Ising model on the hcp lattice, with J₁, J₁′, J₄, W₁, W₂ and h

The infinite hcp lattice consists of the integer points (x, y, z) with x − y ≡ 0 mod 3 for even z and x − y ≡ 1 mod 3 for odd z, with metric R² = x² + xy + y² + 2z². Each site has a spin σ = ±1, and H = Σ J σᵢσⱼ + Σ W σᵢσⱼσₖ − Σ h σᵢ, counting each pair once, with couplings labelled by symmetry class. W₁ acts on every image of the equilateral triangle (0,0,0), (1,1,0), (−1,2,0) (1 per site). W₂ acts on every image of the equilateral triangle (0,0,0), (1,1,0), (1,0,1) (6 per site).

class | R² | example | pairs per site
1 | 3 | (0,0,0) to (1,1,0), Δz = 0 | 3
1′ | 3 | (0,0,0) to (1,0,1), Δz = ±1 | 3
4 | 9 | (0,0,0) to (2,1,1), Δz = ±1 | 6

Bound the ground-state energy per site, E₀, for (J₁, J₁′, J₄, W₁, W₂, h) = (4, −1, 1, 2, −1, 26), (8, −6, 1, −1, 4, 1), (6, −6, 2, 1, 1, 22), (5, −3, 5, −1, −2, 27) and (3, 3, −1, 1, −1, 5).

With spatial averages M = ⟨σ⟩, C = ⟨σᵢσⱼ⟩ and T = ⟨σᵢσⱼσₖ⟩, the energy per site is E = 3J₁C₁ + 3J₁′C₁′ + 6J₄C₄ + W₁T₁ + 6W₂T₂ − hM. An inequality that holds in every state of a small cluster can be averaged over all the cluster's symmetry images. That makes it a linear constraint on these moments in any configuration, periodic or not. Below, a, b, c, … are the values on a cluster's sites, in order, and brackets give the classes of their pairs. Each step adds a constraint that the last optimum violates, and minimizes E again. The steps were picked from a wider search, with the final certificate known.

For (4, −1, 1, 2, −1, 26), E = −26M + 12C₁ − 3C₁′ + 6C₄ + 2T₁ − 6T₂. Term by term, E ≥ −55 at the moments (M, C₁, C₁′, C₄, T₁, T₂) = (1, −1, 1, −1, −1, 1).
On the pair a (0,0,0), b (1,1,0) [in class 1], L₁ = ⟨(1−a)(1−b)⟩ = 1 − 2M + C₁ ≥ 0. It was −2 at the last optimum; now linear programming gives E ≥ −31 at (1, 1, 1, −1, −1, 1).
On (0,0,0), (2,1,1) [in class 4], L₂ = ⟨(1−a)(1−b)⟩ = 1 − 2M + C₄ ≥ 0. It was −2; now E ≥ −29 at (0, −1, 1, −1, −1, 1).
On the equilateral triangle a (0,0,0), b (1,1,0), c (−1,2,0) [all pairs in class 1], ⟨(a+b+c)²⟩ = 3 + 6C₁ ≥ 1, as the sum is odd, so L₃ = 1 + 3C₁ ≥ 0. It was −2; now E ≥ −77/3 at (1/3, −1/3, 1, −1/3, −1, 1).
On (0,0,0), (1,1,0), (1,0,1) [ab in class 1; ac, bc in 1′], (a+b−c)² ≥ 1 gives L₄ = 1 + C₁ − 2C₁′ ≥ 0. It was −4/3; now E ≥ −71/3 at (1/3, −1/3, 1/3, −1/3, −1, 1).
On the regular tetrahedron a (2,−1,0), b (0,0,0), c (1,1,0), d (1,0,1) [ab, ac, bc in class 1; abd, acd, bcd in T₂], ⟨(1−a)(1−b)(1−c)(1−d) + (1+a)(1+b)(1+c)(1−d)⟩ = 2 − 2M + 6C₁ − 6T₂, so L₅ = 1 − M + 3C₁ − 3T₂ ≥ 0. It was −10/3; now E ≥ −19 at (1, 1, 1, 1, −1, 1).
On (0,0,0), (1,1,0), (−1,2,0), add these lines, whose means follow the arrows:
  −(a + b + c) → −3M
  −(ab + ac + bc) → −3C₁
  3abc → 3T₁
Over 2³ states the least sum is −3, so L₆ = 1 − M − C₁ + T₁ ≥ 0. It was −2; now E ≥ −17 at (1/3, −1/3, 1/3, −1/3, −1, −1/9).
On (0,0,0), (1,1,0), (1,0,1) [ab in 1; ac, bc in 1′; abc in T₂], L₇ = ⟨(1−a)(1−b)(1+c)⟩ = 1 − M + C₁ − 2C₁′ + T₂ ≥ 0. It was −4/9; now E ≥ −49/3 at (1/3, −1/3, 1/9, −1/3, −1, −1/9).
On a (0,0,0), b (1,1,0), c (−1,2,0), d (2,2,0), e (0,3,0), f (1,0,1), g (−1,1,1), add:
  a − (b + g) − 3(c + d) − 4f − 5e → −16M
  2ce + ac + bc + bd + be + de + fg → 8C₁
  bf − ag − 2af → −2C₁′
  4ef + 2(df + eg) → 8C₄
  2cd − 2ae → 0, in a further class 4′, with R² = 9
  abc + bde → 2T₁
  −(abf + afg) → −2T₂
Over 2⁷ states the least sum is −10, so L₈ = 5 − 8M + 4C₁ − C₁′ + 4C₄ + T₁ − T₂ ≥ 0. It was −4/3; now E ≥ −16 at (1/2, 0, 1/3, 0, −1/2, 1/6).
The certificate is E + 16 = (17/4)L₁ + 5L₂ + (19/8)L₅ + (7/4)L₆ + (11/8)L₇ + (1/4)L₈, in which no term is negative. From above, a search of periodic cells suggests σ = −1 only where y ≡ 0 mod 4 (8-site cell). Per cell 12 of 24, 8 of 24 and 24 of 48 pairs are antiparallel, which matches the optimum, so E₀ = −16.
Relative to the ordering energy (a uniformly random configuration’s energy minus this one’s), 16, the gap went 244%, 94%, 81%, 60%, 48%, 19%, 6.3%, 2.1%, 0, and dropping one constraint reopens it to 35% (L₁), 31% (L₂), 26% (L₅), 19% (L₆), 2.8% (L₇) or 2.1% (L₈). As T₁ = −1/2 − (1/8)L₁ − (3/2)L₂ − (3/16)L₅ + (5/8)L₆ − (3/16)L₇ + (3/8)L₈, any configuration within ε of E₀ has −1/2 − (3/10)ε ≤ T₁ ≤ −1/2 + (3/2)ε.

For (8, −6, 1, −1, 4, 1), E = −M + 24C₁ − 18C₁′ + 6C₄ − T₁ + 24T₂. With L₁ to L₈, E ≥ −44 at (−1, −1/3, 1/3, −1, 1, −1).
On (0,0,0), (−1,2,0), (2,1,1) [ab in 1; ac, bc in 4], (a+b+c)² ≥ 1 gives L₉ = 1 + C₁ + 2C₄ ≥ 0. It was −4/3; now E ≥ −40 at (−1, −1/3, 1/3, −1/3, 1, −1).
On the sites of L₆, add:
  a + b + c → 3M
  −(ab + ac + bc) → −3C₁
  −3abc → −3T₁
Over 2³ states the least sum is −3, so L₁₀ = 1 + M − C₁ − T₁ ≥ 0. It was −2/3; now E ≥ −118/3 at (−1, −1/3, 1/3, −1/3, 1/3, −1).
On the sites of L₅, ⟨(1−a)(1−b)(1−c)(1+d) + (1+a)(1+b)(1+c)(1+d)⟩ = 2 + 2M + 6C₁ + 6T₂, so L₁₁ = 1 + M + 3C₁ + 3T₂ ≥ 0. It was −4; now E ≥ −22 at (−1, 1, 1, −1, −1, −1).
On a (0,0,0), b (1,1,0), c (−1,2,0), d (0,−1,1), e (−2,0,1), f (1,0,1), g (0,2,1), add:
  2d + b + c − g → 3M
  2(de + df) + bc − 2ac → 3C₁
  −(bg + cg) − 2(ad + af) → −6C₁′
  4cd + 2(bd + ce) → 8C₄
  2cf − 2ae → 0, in a further class 2, with R² = 6
  2ef − 2dg → 0, in class 4′
  bcg → T₂
Over 2⁷ states the least sum is −7, so L₁₂ = 7 + 3M + 3C₁ − 6C₁′ + 8C₄ + T₂ ≥ 0. It was −8; now E ≥ −210/11 at (1/11, 7/11, 3/11, −9/11, 5/11, −1).
On the tetrahedron a (0,0,0), b (1,1,0), c (−1,2,0), d (0,−1,1), add:
  a − (b + c) − 2d → −3M
  bc − (ab + ac) → −C₁
  −2ad → −2C₁′
  2(bd + cd) → 4C₄
  −abc → −T₁
Over 2⁴ states the least sum is −3, so L₁₃ = 3 − 3M − C₁ − 2C₁′ + 4C₄ − T₁ ≥ 0. It was −24/11; now E ≥ −18 at (−1/7, −1/7, 3/7, −3/7, 1, −1/7).
The certificate is E + 18 = 7L₇ + (1/2)L₁₀ + (11/2)L₁₁ + (1/2)L₁₂ + (1/2)L₁₃. Take σ = +1 only where 2x − 4y + 7z ≡ 0, 1, 2, 3, 6, 11 mod 14 (14-site cell). Per cell 24 of 42, 12 of 42 and 60 of 84 pairs are antiparallel, which matches the optimum, so E₀ = −18.
Relative to the ordering energy, 18, the gap went 144%, 122%, 119%, 22%, 6.1%, 0, and dropping one constraint reopens it to 41% (L₇), 3.8% (L₁₀), 107% (L₁₁), 22% (L₁₂) or 6.1% (L₁₃). The simpler choice of σ = −1 only where 4x − y ≡ 0, 1, 3, 4, 9, 13 mod 18 (12-site cell) has moments (0, −1/9, 1/3, −4/9, 2/3, −2/9), so the certificate's nonzero terms are L₁₀ = 4/9 and L₁₂ = 8/9, and it lies (1/2)·(4/9) + (1/2)·(8/9) = 2/3 above the lower bound.

For (6, −6, 2, 1, 1, 22), E = −22M + 18C₁ − 18C₁′ + 12C₄ + T₁ + 6T₂. With L₁ to L₁₃, E ≥ −59/3 at (1/3, −1/3, 1/9, −1/3, 1/3, −1/9).
On the sites of L₁₃, add:
  −(a + b + c) − 2d → −5M
  ab + ac + bc → 3C₁
  2ad → 2C₁′
  2(bd + cd) → 4C₄
  abc → T₁
Over 2⁴ states the least sum is −3, so L₁₄ = 3 − 5M + 3C₁ + 2C₁′ + 4C₄ + T₁ ≥ 0. It was −4/9; now E ≥ −331/17 at (5/17, −3/17, 5/17, −7/17, 1/17, 1/17).
On a (0,0,0), b (1,1,0), c (−1,2,0), d (0,3,0), e (1,0,1), f (−1,1,1), g (2,1,1), k (0,2,1), add:
  −2(a + f) − 3(c + e) − 5(d + g) → −20M
  4(ac + ef) + 2(ab + cd + eg + fk) + bc + ek − (bd + gk) → 16C₁
  bg + dk − (be + ck) − 2(ae + cf) − 4af → −8C₁′
  4(ag + cg + de + df) → 16C₄
  4dg − 2(ak + bf) → 0, in class 2
  −(bck + bdk + bek + bgk) → −4T₂
Over 2⁸ states the least sum is −16, so L₁₅ = 4 − 5M + 4C₁ − 2C₁′ + 4C₄ − T₂ ≥ 0. It was −8/17; now E ≥ −395/21 at (5/21, 1/21, 3/7, −11/21, −5/7, 1/21).
On a (0,0,0), b (1,1,0), c (−1,2,0), d (0,−1,1), e (1,0,1), add:
  −(a + c + d) → −3M
  ac + bc − de → C₁
  ad − be → 0, in class 1′
  2(bd + cd) → 4C₄
  abc → T₁
  abe + ade → 2T₂
Over 2⁵ states the least sum is −3, so L₁₆ = 3 − 3M + C₁ + 4C₄ + T₁ + 2T₂ ≥ 0. It was −8/21; now E ≥ −131/7 at (1/7, −1/7, 3/7, −3/7, −1, 1/7).
The certificate is E + 131/7 = (3/28)L₆ + (53/7)L₇ + (1/14)L₉ + (9/14)L₁₄ + (29/14)L₁₅ + (1/4)L₁₆. Take σ = −1 only where 2x − 4y + 7z ≡ 0, 1, 2, 3, 6, 11 mod 14 (14-site cell). Per cell 24 of 42, 12 of 42 and 60 of 84 pairs are antiparallel, which matches the optimum, so E₀ = −131/7.
Relative to the ordering energy, 131/7, the gap went 5.1%, 4.0%, 0.51%, 0, and dropping one constraint reopens it to 27% (L₇), 1.5% (L₁₄), 4.0% (L₁₅) or 0.51% (L₁₆). Dropping just L₆ or L₉ costs nothing. As M = 1/7 + (5/28)L₆ + (2/7)L₇ + (11/14)L₉ + (1/14)L₁₄ − (3/14)L₁₅ − (1/4)L₁₆, any configuration within ε of E₀ has 1/7 − ε ≤ M ≤ 1/7 + 11ε.

For (5, −3, 5, −1, −2, 27), E = −27M + 15C₁ − 9C₁′ + 30C₄ − T₁ − 12T₂. With L₁ to L₁₆, E ≥ −864/31 at (7/31, 3/31, 11/31, −17/31, −21/31, 11/31).
On the rhombus a (0,0,0), b (1,1,0), c (0,−1,1), d (1,0,1), add:
  bc → C₄
  −(abd + acd) → −2T₂
Over 2⁴ states the least sum is −1, so L₁₇ = 1 + C₄ − 2T₂ ≥ 0. It was −8/31; now E ≥ −348/13 at (3/13, 1/13, 5/13, −7/13, −9/13, 3/13).
On the parallelogram a (2,2,0), b (0,3,0), c (1,0,1), d (−1,1,1) [ab, cd in 1; ac, bc, bd in 4; ad in a further class 7, with R² = 15], ⟨(a+b+c+d−1)²⟩ = 5 − 8M + 4C₁ + 6C₄ + 2C₇ ≥ 1, so 2 − 4M + 2C₁ + 3C₄ + C₇ ≥ 0. On a (1,−2,0), b (3,0,0), c (−1,2,0), d (0,−1,1), e (2,1,1) [ad, be in 1′; cd, ce in 4; ab, ac, bc, de in a further class 6, with R² = 12; ae, bd in 7], ⟨(c+d+e−a−b)²⟩ = 5 − 4C₁′ + 4C₄ − 4C₇ ≥ 1, so 1 − C₁′ + C₄ − C₇ ≥ 0. Adding these two cancels C₇ and leaves L₁₈ = 3 − 4M + 2C₁ − C₁′ + 4C₄ ≥ 0. It was −4/13; now E ≥ −232/9 at (1/3, 1/9, 5/9, −1/3, −5/9, 1/3).
The certificate is E + 232/9 = (28/45)L₄ + (8/5)L₅ + (7/45)L₆ + (52/45)L₁₃ + (18/5)L₁₇ + (49/9)L₁₈. Take σ = −1 only at (2,−1,0), (0,0,0), (4,1,0), (0,−1,1), (1,0,1), (5,1,1), with periods (0,0,2), (3,3,0), (−3,6,0) (18-site cell). Per cell 24 of 54, 12 of 54 and 72 of 108 pairs are antiparallel, which matches the optimum, so E₀ = −232/9.
Relative to the ordering energy, 232/9, the gap went 8.1%, 3.8%, 0, and dropping one constraint reopens it to 2.4% (L₅), 6.0% (L₁₃), 5.5% (L₁₇) or 3.8% (L₁₈). Dropping just L₄ or L₆ costs nothing. The simpler choice of σ = −1 only where 2x − 4y + 7z ≡ 0, 1, 2, 3, 6, 11 mod 14 (14-site cell) has moments (1/7, −1/7, 3/7, −3/7, −1, 1/7), so the certificate's nonzero terms are L₁₃ = 8/7 and L₁₇ = 2/7, and it lies (52/45)·(8/7) + (18/5)·(2/7) = 148/63 above the lower bound.

For (3, 3, −1, 1, −1, 5), E = −5M + 9C₁ + 9C₁′ − 6C₄ + T₁ − 6T₂. With L₁ to L₁₈, E ≥ −20 at (1/3, −1/3, −1, 1, −1, −1/9).
On (0,0,0), (1,0,1) [in class 1′], L₁₉ = ⟨(1−a)(1−b)⟩ = 1 − 2M + C₁′ ≥ 0. It was −2/3; now E ≥ −19 at (0, −1/3, −1, 1, −1, 0).
On the sites of L₄, (a+b+c)² ≥ 1 gives L₂₀ = 1 + C₁ + 2C₁′ ≥ 0. It was −4/3; now E ≥ −14 at (1/3, −1/3, −1/3, 1, −1, −1/9).
On the sites of L₉, (a+b−c)² ≥ 1 gives L₂₁ = 1 + C₁ − 2C₄ ≥ 0. It was −4/3; now E ≥ −64/5 at (1/10, 3/5, −4/5, 4/5, −3/10, 9/10).
On the sites of L₇, L₂₂ = ⟨(1−a)(1−b)(1−c)⟩ = 1 − 3M + C₁ + 2C₁′ − T₂ ≥ 0. It was −6/5; now E ≥ −80/7 at (−2/7, 3/7, −5/7, 5/7, −6/7, 6/7).
On the regular octahedron a (0,0,0), b (1,1,0), c (−1,2,0), d (1,0,1), e (−1,1,1), f (0,2,1), add:
  −(a + b + c + d + e + f) → −6M
  ab + ac + bc + de + df + ef → 6C₁
  2(ad + ae + bd + bf + ce + cf) → 12C₁′
  2(abc + def) → 4T₁
  −(abd + ace + ade + bcf + bdf + cef) → −6T₂
Over 2⁶ states the least sum is −6, so L₂₃ = 3 − 3M + 3C₁ + 6C₁′ + 2T₁ − 3T₂ ≥ 0. It was −24/7; now E ≥ −46/5 at (−1/5, 1/5, −3/5, 3/5, 3/5, 3/5).
On a cluster of 9 sites, optimized weights (not listed), checked on all 2⁹ states, give L₂₄ = 18 − 6M + 21C₁ + 21C₁′ − 12C₄ + T₁ − 15T₂ ≥ 0. It was −24/5; now E ≥ −8 at (0, −1/3, −1/3, 1/3, 0, 0).
The certificate is E + 8 = (1/8)L₅ + (3/2)L₂₁ + (3/4)L₂₂ + (3/8)L₂₃ + (1/4)L₂₄. Take σ = −1 only where y + 2z ≡ 0, 1 mod 4 (8-site cell). Per cell 16 of 24, 16 of 24 and 16 of 48 pairs are antiparallel, which matches the optimum, so E₀ = −8.
Relative to the ordering energy, 8, the gap went 150%, 138%, 75%, 60%, 43%, 15%, 0, and dropping one constraint reopens it to 3.3% (L₅), 25% (L₂₁), 8.3% (L₂₂), 8.3% (L₂₃) or 15% (L₂₄). For general couplings the multipliers are (24J₁ − 12J₁′ + 24J₄ + 3W₁ + 18W₂ + h)/16 on L₅, 3J₁ + 3J₄ + 6W₂ on L₂₀, (8J₁ − 4J₁′ − 4J₄ + 3W₁ + 18W₂ + h)/4 on L₂₁, (6W₂ + 3h − 3W₁)/8 on L₂₂, (8J₁ − 4J₁′ + 8J₄ + 27W₁ + 18W₂ + h)/48 on L₂₃ and (4J₁′ − 8J₁ − 8J₄ − 3W₁ − 18W₂ − h)/24 on L₂₄. Varying h alone, the proof holds for 3 ≤ h ≤ 11.

The searches whose results were kept took 3 s.